From DQG towards DQG+T1+T2, one inequality at a time: HPCl⁺ with P–H at 1.7 Å, (6e, 5o)

The model geometry is Cs, with these bond lengths in Å: P–Cl 1.95; P–H 1.44. Angle: H–P–Cl 97°. From there P–H is set to 1.7 Å, the pieces moving rigidly. H is the Coulomb Hamiltonian of 6 electrons in the 5 natural orbitals of a ¹A′ CASSCF/cc-pVDZ solution, with 13 inner orbitals (11 a′, 2 a″) kept full. This finite model is defined by its integrals in double precision, and its lower bounds say nothing about the continuum.

Orbitals (Cs labels; main atomic weights):
1 (a″): π(P–Cl); Cl 3p 86%, P 3p 13%
2 (a′): σ(P–H); P 3s 47%, H 1s 26%
3 (a′): mixed; P 3p 53%, P 3s 25%
4 (a″): π*(P–Cl); P 3p 74%, Cl 3p 11%, non-valence 15%
5 (a′): σ*(P–H); H 1s 54%, P 3p 39%

The determinant Φ with occupations |22200⟩ lies at −800.4659 hartree. E is H's lowest singlet eigenvalue, in millihartree (mEh) from there, and −E will be called the correlation energy. Starting from the DQG lower bound, how much does each short violated inequality of type T1 or T2 buy?

Energy bounds are rounded outwards (lower ones down, upper ones up). The gaps and percentages that follow come from the printed numbers.

⟨H⟩ is linear in the one- and two-electron density matrices (the moments), so its minimum under conditions that every state obeys is a lower bound, here certified in interval arithmetic. The minimizing moments are called the optimum. With annihilators a, occupations n = a†a and their total N, ⟨B†B⟩ ≥ 0 for any linear combination B of monomials aa (D), a†a† (Q) or a†a (G). For aaa (T1) or a†aa (T2), the three-electron terms cancel in ⟨B†B + BB†⟩ ≥ 0. The moments are spin-invariant, and obey the sum rules ⟨X(N − 6)⟩ = ⟨XS_z⟩ = 0 for X = 1 or a†a.

Full CI (28 ¹A′ functions) gives a state Ψ with the leading weights |22200⟩ 0.944, |22020⟩ 0.017, |22002⟩ 0.0096, |21120⟩ 0.0094, |21102⟩ 0.0090, |20202⟩ 0.0062 and occupations 1.997, 1.964, 1.926, 0.061, 0.051. Ψ proves E ≤ −45.1862 and is numerically exact, so a lower bound's gap to that is its own slack. DQG gives E ≥ −46.264, a gap of 2.4% of the correlation energy, and DQG+T1+T2 gives E ≥ −45.1909 (0.010%, in 0.1 s). Each step below finds a few monomials that expose a violation in the last optimum, imposes the condition on all their combinations (a small block of its matrix), and minimizes again. Progress is given as a share of the way from DQG to DQG+T1+T2. Moments are uncertified, and those of the DQG optimum include the occupations 1.996, 1.962, 1.923, 0.066, 0.052.

Step 1. The optimum violates T1 on orbitals 2 [σ(P–H)], 3 [mixed] and 5 [σ*(P–H)]. Take B₁ = a₅↑a₂↓a₂↑ and B₂ = a₅↑a₃↑a₂↓ (braces are anticommutators).
rounded mean of | Ψ | DQG
{B₁†, B₁} = n₂↑n₂↓n₅↑ + (1−n₂↑)(1−n₂↓)(1−n₅↑) = 1 − n₂↑ − n₂↓ − n₅↑ + n₂↑n₂↓ + n₂↑n₅↑ + n₂↓n₅↑ | 0.0117 | 0.0119
{B₂†, B₂} = n₂↓n₃↑n₅↑ + (1−n₂↓)(1−n₃↑)(1−n₅↑) | 0.0093 | 0.0068
{B₁†, B₂} = −[n₂↓n₅↑ − (1−n₂↓)(1−n₅↑)]a†₂↑a₃↑ = (1 − n₂↓ − n₅↑)a†₂↑a₃↑ | 0.0097 | 0.0098
In the last column the cross term's size exceeds the Cauchy–Schwarz limit √(0.0119×0.0068) = 0.0090. For B = B₁ − B₂, ⟨B†B + BB†⟩ = 0.0119 + 0.0068 − 2×0.0098 = −0.0009, against 0.0016 in Ψ. Then E ≥ −46.187, up by 0.077, and 7.2% of the way.

Step 2. The optimum violates T1 on orbitals 2 [σ(P–H)], 3 [mixed], 4 [π*(P–Cl)] and 5 [σ*(P–H)]. Take B₁ = a₅↑a₄↓a₄↑, B₂ = a₅↑a₂↓a₂↑ and B₃ = a₅↑a₃↑a₂↓.
rounded mean of | Ψ | after step 1
{B₁†, B₁} = n₄↑n₄↓n₅↑ + (1−n₄↑)(1−n₄↓)(1−n₅↑) = 1 − n₄↑ − n₄↓ − n₅↑ + n₄↑n₄↓ + n₄↑n₅↑ + n₄↓n₅↑ | 0.9449 | 0.9471
{B₂†, B₂} = n₂↑n₂↓n₅↑ + (1−n₂↑)(1−n₂↓)(1−n₅↑) | 0.0117 | 0.0121
{B₃†, B₃} = n₂↓n₃↑n₅↑ + (1−n₂↓)(1−n₃↑)(1−n₅↑) | 0.0093 | 0.0074
{B₁†, B₂} = [n₅↑ + (1−n₅↑)]a†₄↑a†₄↓a₂↓a₂↑ = a†₄↑a†₄↓a₂↓a₂↑ | −0.0447 | −0.0478
{B₁†, B₃} = [n₅↑ + (1−n₅↑)]a†₄↑a†₄↓a₃↑a₂↓ = a†₄↑a†₄↓a₃↑a₂↓ | −0.0683 | −0.0666
{B₂†, B₃} = −[n₂↓n₅↑ − (1−n₂↓)(1−n₅↑)]a†₂↑a₃↑ = (1 − n₂↓ − n₅↑)a†₂↑a₃↑ | 0.0097 | 0.0094
For B = B₁ − 9B₂ + 16B₃, the last column gives ⟨B†B + BB†⟩ = 0.9471 + 81×0.0121 + 256×0.0074 + 18×0.0478 − 32×0.0666 − 288×0.0094 = −0.1564, against 0.0988 in Ψ. Then E ≥ −45.990, up by 0.197, and 26% of the way.

Step 3. The optimum violates T2 on orbitals 2 [σ(P–H)], 3 [mixed] and 5 [σ*(P–H)]. Take B₁ = a†₃↓a₅↑a₂↑, B₂ = a†₂↓a₅↑a₂↑ and B₃ = a†₅↓a₅↑a₂↑.
rounded mean of | Ψ | after step 2
{B₁†, B₁} = n₂↑(1−n₃↓)n₅↑ + (1−n₂↑)n₃↓(1−n₅↑) = n₃↓ − n₂↑n₃↓ + n₂↑n₅↑ − n₃↓n₅↑ | 0.01152 | 0.01289
{B₂†, B₂} = n₂↑(1−n₂↓)n₅↑ + (1−n₂↑)n₂↓(1−n₅↑) | 0.00925 | 0.00747
{B₃†, B₃} = n₂↑n₅↑(1−n₅↓) + (1−n₂↑)(1−n₅↑)n₅↓ | 0.00022 | 0.00018
{B₁†, B₂} = −[n₂↑n₅↑ − (1−n₂↑)(1−n₅↑)]a†₂↓a₃↓ = (1 − n₂↑ − n₅↑)a†₂↓a₃↓ | 0.00957 | 0.00951
{B₁†, B₃} = −[n₂↑n₅↑ − (1−n₂↑)(1−n₅↑)]a†₅↓a₃↓ = (1 − n₂↑ − n₅↑)a†₅↓a₃↓ | 0.00017 | −0.00016
{B₂†, B₃} = −[n₂↑n₅↑ − (1−n₂↑)(1−n₅↑)]a†₅↓a₂↓ = (1 − n₂↑ − n₅↑)a†₅↓a₂↓ | 0.00029 | 0.00084
For B = 2B₁ − 3B₂ + 4B₃, the last column gives ⟨B†B + BB†⟩ = 4×0.01289 + 9×0.00747 + 16×0.00018 − 12×0.00951 − 16×0.00016 − 24×0.00084 = −0.01517, against 0.01377 in Ψ. Then E ≥ −45.952, up by 0.038, and 29% of the way.

Step 4. The optimum violates T2 on orbitals 2 [σ(P–H)], 3 [mixed] and 5 [σ*(P–H)]. Take B₁ = a†₃↓a₅↑a₂↑, B₂ = a†₂↓a₅↑a₂↑ and B₃ = a†₂↓a₃↑a₂↑.
rounded mean of | Ψ | after step 3
{B₁†, B₁} = n₂↑(1−n₃↓)n₅↑ + (1−n₂↑)n₃↓(1−n₅↑) = n₃↓ − n₂↑n₃↓ + n₂↑n₅↑ − n₃↓n₅↑ | 0.01152 | 0.01271
{B₂†, B₂} = n₂↑(1−n₂↓)n₅↑ + (1−n₂↑)n₂↓(1−n₅↑) | 0.00925 | 0.00791
{B₃†, B₃} = n₂↑(1−n₂↓)n₃↑ + (1−n₂↑)n₂↓(1−n₃↑) | 0.00014 | 0.00017
{B₁†, B₂} = −[n₂↑n₅↑ − (1−n₂↑)(1−n₅↑)]a†₂↓a₃↓ = (1 − n₂↑ − n₅↑)a†₂↓a₃↓ | 0.00957 | 0.00950
{B₁†, B₃} = [n₂↑ + (1−n₂↑)]a†₂↓a†₅↑a₃↓a₃↑ = a†₂↓a†₅↑a₃↓a₃↑ | 0.00014 | 0.00003
{B₂†, B₃} = [n₂↑(1−n₂↓) − (1−n₂↑)n₂↓]a†₅↑a₃↑ = (n₂↑ − n₂↓)a†₅↑a₃↑ | 0.00020 | 0.00091
For B = 2B₁ − 3B₂ + 4B₃, the last column gives ⟨B†B + BB†⟩ = 4×0.01271 + 9×0.00791 + 16×0.00017 − 12×0.00950 + 16×0.00003 − 24×0.00091 = −0.01061, against 0.01417 in Ψ. Then E ≥ −45.931, up by 0.021, and 31% of the way.

Step 5. The optimum violates T2 on orbitals 2 [σ(P–H)], 3 [mixed], 4 [π*(P–Cl)] and 5 [σ*(P–H)]. Take B₁ = a†₂↓a₅↑a₄↑, B₂ = a†₄↓a₅↑a₃↑, B₃ = a†₅↓a₄↑a₃↑ and B₄ = a†₄↓a₅↑a₂↑, with {B₃†, B₄} = 0.
rounded mean of | Ψ | after step 4
{B₁†, B₁} = (1−n₂↓)n₄↑n₅↑ + n₂↓(1−n₄↑)(1−n₅↑) = n₂↓ − n₂↓n₄↑ − n₂↓n₅↑ + n₄↑n₅↑ | 0.94496 | 0.94521
{B₂†, B₂} = n₃↑(1−n₄↓)n₅↑ + (1−n₃↑)n₄↓(1−n₅↑) | 0.03263 | 0.03233
{B₃†, B₃} = n₃↑n₄↑(1−n₅↓) + (1−n₃↑)(1−n₄↑)n₅↓ | 0.02189 | 0.02107
{B₄†, B₄} = n₂↑(1−n₄↓)n₅↑ + (1−n₂↑)n₄↓(1−n₅↑) | 0.02075 | 0.02016
{B₁†, B₂} = [n₅↑ + (1−n₅↑)]a†₄↑a†₄↓a₃↑a₂↓ = a†₄↑a†₄↓a₃↑a₂↓ | −0.06833 | −0.06509
{B₁†, B₃} = −[n₄↑ + (1−n₄↑)]a†₅↑a†₅↓a₃↑a₂↓ = −a†₅↑a†₅↓a₃↑a₂↓ | −0.06697 | −0.06325
{B₁†, B₄} = −[n₅↑ + (1−n₅↑)]a†₄↑a†₄↓a₂↓a₂↑ = −a†₄↑a†₄↓a₂↓a₂↑ | 0.04474 | 0.04689
{B₂†, B₃} = −[n₃↑ + (1−n₃↑)]a†₅↑a†₅↓a₄↓a₄↑ = −a†₅↑a†₅↓a₄↓a₄↑ | −0.00709 | −0.00948
{B₂†, B₄} = [(1−n₄↓)n₅↑ − n₄↓(1−n₅↑)]a†₃↑a₂↑ = −(n₄↓ − n₅↑)a†₃↑a₂↑ | −0.02384 | −0.02362
For B = B₁ + 12B₂ + 7B₃ + 12B₄, the last column gives ⟨B†B + BB†⟩ = 0.94521 + 144×0.03233 + 49×0.02107 + 144×0.02016 − 24×0.06509 − 14×0.06325 + 24×0.04689 − 168×0.00948 − 288×0.02362 = −0.18130, against 0.14351 in Ψ. Then E ≥ −45.841, up by 0.090, and 39% of the way.

Step 6. The optimum violates T2 on orbitals 1 [π(P–Cl)], 2 [σ(P–H)], 4 [π*(P–Cl)] and 5 [σ*(P–H)]. Take B₁ = a†₂↓a₅↑a₄↑ and B₂ = a†₄↓a₄↑a₁↑.
rounded mean of | Ψ | after step 5
{B₁†, B₁} = (1−n₂↓)n₄↑n₅↑ + n₂↓(1−n₄↑)(1−n₅↑) = n₂↓ − n₂↓n₄↑ − n₂↓n₅↑ + n₄↑n₅↑ | 0.94496 | 0.94398
{B₂†, B₂} = n₁↑n₄↑(1−n₄↓) + (1−n₁↑)(1−n₄↑)n₄↓ | 0.00006 | 0.00001
{B₁†, B₂} = −[n₄↑ + (1−n₄↑)]a†₄↓a†₅↑a₂↓a₁↑ = −a†₄↓a†₅↑a₂↓a₁↑ | 0.00450 | 0.01195
In the last column the cross term's size exceeds the Cauchy–Schwarz limit √(0.94398×0.00001) = 0.00307. For B = B₁ − 50B₂, ⟨B†B + BB†⟩ = 0.94398 + 2500×0.00001 − 100×0.01195 = −0.22602, against 0.64496 in Ψ. Then E ≥ −45.832, up by 0.009, and 40% of the way.

Step 7. The optimum violates T2 on orbitals 1 [π(P–Cl)], 4 [π*(P–Cl)] and 5 [σ*(P–H)]. Take B₁ = a†₁↓a₄↑a₁↑ and B₂ = a†₅↓a₅↑a₄↑.
rounded mean of | Ψ | after step 6
{B₁†, B₁} = n₁↑(1−n₁↓)n₄↑ + (1−n₁↑)n₁↓(1−n₄↑) = n₁↓ − n₁↑n₁↓ + n₁↑n₄↑ − n₁↓n₄↑ | 0.00006 | 0.00019
{B₂†, B₂} = n₄↑n₅↑(1−n₅↓) + (1−n₄↑)(1−n₅↑)n₅↓ | 0.00018 | 0.00007
{B₁†, B₂} = −[n₄↑ + (1−n₄↑)]a†₁↑a†₅↓a₅↑a₁↓ = −a†₁↑a†₅↓a₅↑a₁↓ | −0.00008 | −0.00028
In the last column the cross term's size exceeds the Cauchy–Schwarz limit √(0.00019×0.00007) = 0.00012. For B = B₁ + B₂, ⟨B†B + BB†⟩ = 0.00019 + 0.00007 − 2×0.00028 = −0.00030, against 0.00008 in Ψ. Then E ≥ −45.825, up by 0.007, and 41% of the way.

Step 8. The optimum violates T2 on orbitals 2 [σ(P–H)], 3 [mixed] and 5 [σ*(P–H)]. Take B₁ = a†₃↓a₅↑a₂↑, B₂ = a†₃↓a₅↑a₃↑ and B₃ = a†₃↓a₃↑a₂↑.
rounded mean of | Ψ | after step 7
{B₁†, B₁} = n₂↑(1−n₃↓)n₅↑ + (1−n₂↑)n₃↓(1−n₅↑) = n₃↓ − n₂↑n₃↓ + n₂↑n₅↑ − n₃↓n₅↑ | 0.01152 | 0.01205
{B₂†, B₂} = n₃↑(1−n₃↓)n₅↑ + (1−n₃↑)n₃↓(1−n₅↑) | 0.00922 | 0.00859
{B₃†, B₃} = n₂↑n₃↑(1−n₃↓) + (1−n₂↑)(1−n₃↑)n₃↓ | 0.00017 | 0.00018
{B₁†, B₂} = [(1−n₃↓)n₅↑ − n₃↓(1−n₅↑)]a†₂↑a₃↑ = −(n₃↓ − n₅↑)a†₂↑a₃↑ | −0.00955 | −0.00941
{B₁†, B₃} = [n₂↑(1−n₃↓) − (1−n₂↑)n₃↓]a†₅↑a₃↑ = (n₂↑ − n₃↓)a†₅↑a₃↑ | −0.00017 | −0.00013
{B₂†, B₃} = −[n₃↑(1−n₃↓) − (1−n₃↑)n₃↓]a†₅↑a₂↑ = −(n₃↑ − n₃↓)a†₅↑a₂↑ | 0.00029 | 0.00094
For B = 2B₁ + 3B₂ − 5B₃, the last column gives ⟨B†B + BB†⟩ = 4×0.01205 + 9×0.00859 + 25×0.00018 − 12×0.00941 + 20×0.00013 − 30×0.00094 = −0.00851, against 0.01341 in Ψ. Then E ≥ −45.820, up by 0.005, and 41% of the way.

Some later steps, taken in the same way:
step | type | the block's lowest eigenvalue | E ≥ | of the way | gap over −E
10 | T2 | −0.00019 | −45.810 | 42% | 1.4%
15 | T1 | −0.00028 | −45.680 | 54% | 1.1%
20 | T2 | −0.000095 | −45.622 | 60% | 0.96%
30 | T1 | −0.00010 | −45.576 | 64% | 0.86%
40 | T2 | −0.000032 | −45.553 | 66% | 0.81%

At step 10, withdrawing the block of step 1, 2, 3, 4, 5, 6, 7 or 8 would cost under 0.001, 0.126, 0.024, 0.060, 0.080, 0.016, 0.006 or 0.007 mEh. After step 40, the whole matrices still have an eigenvalue of −0.00059 in T1 and −0.0011 in T2.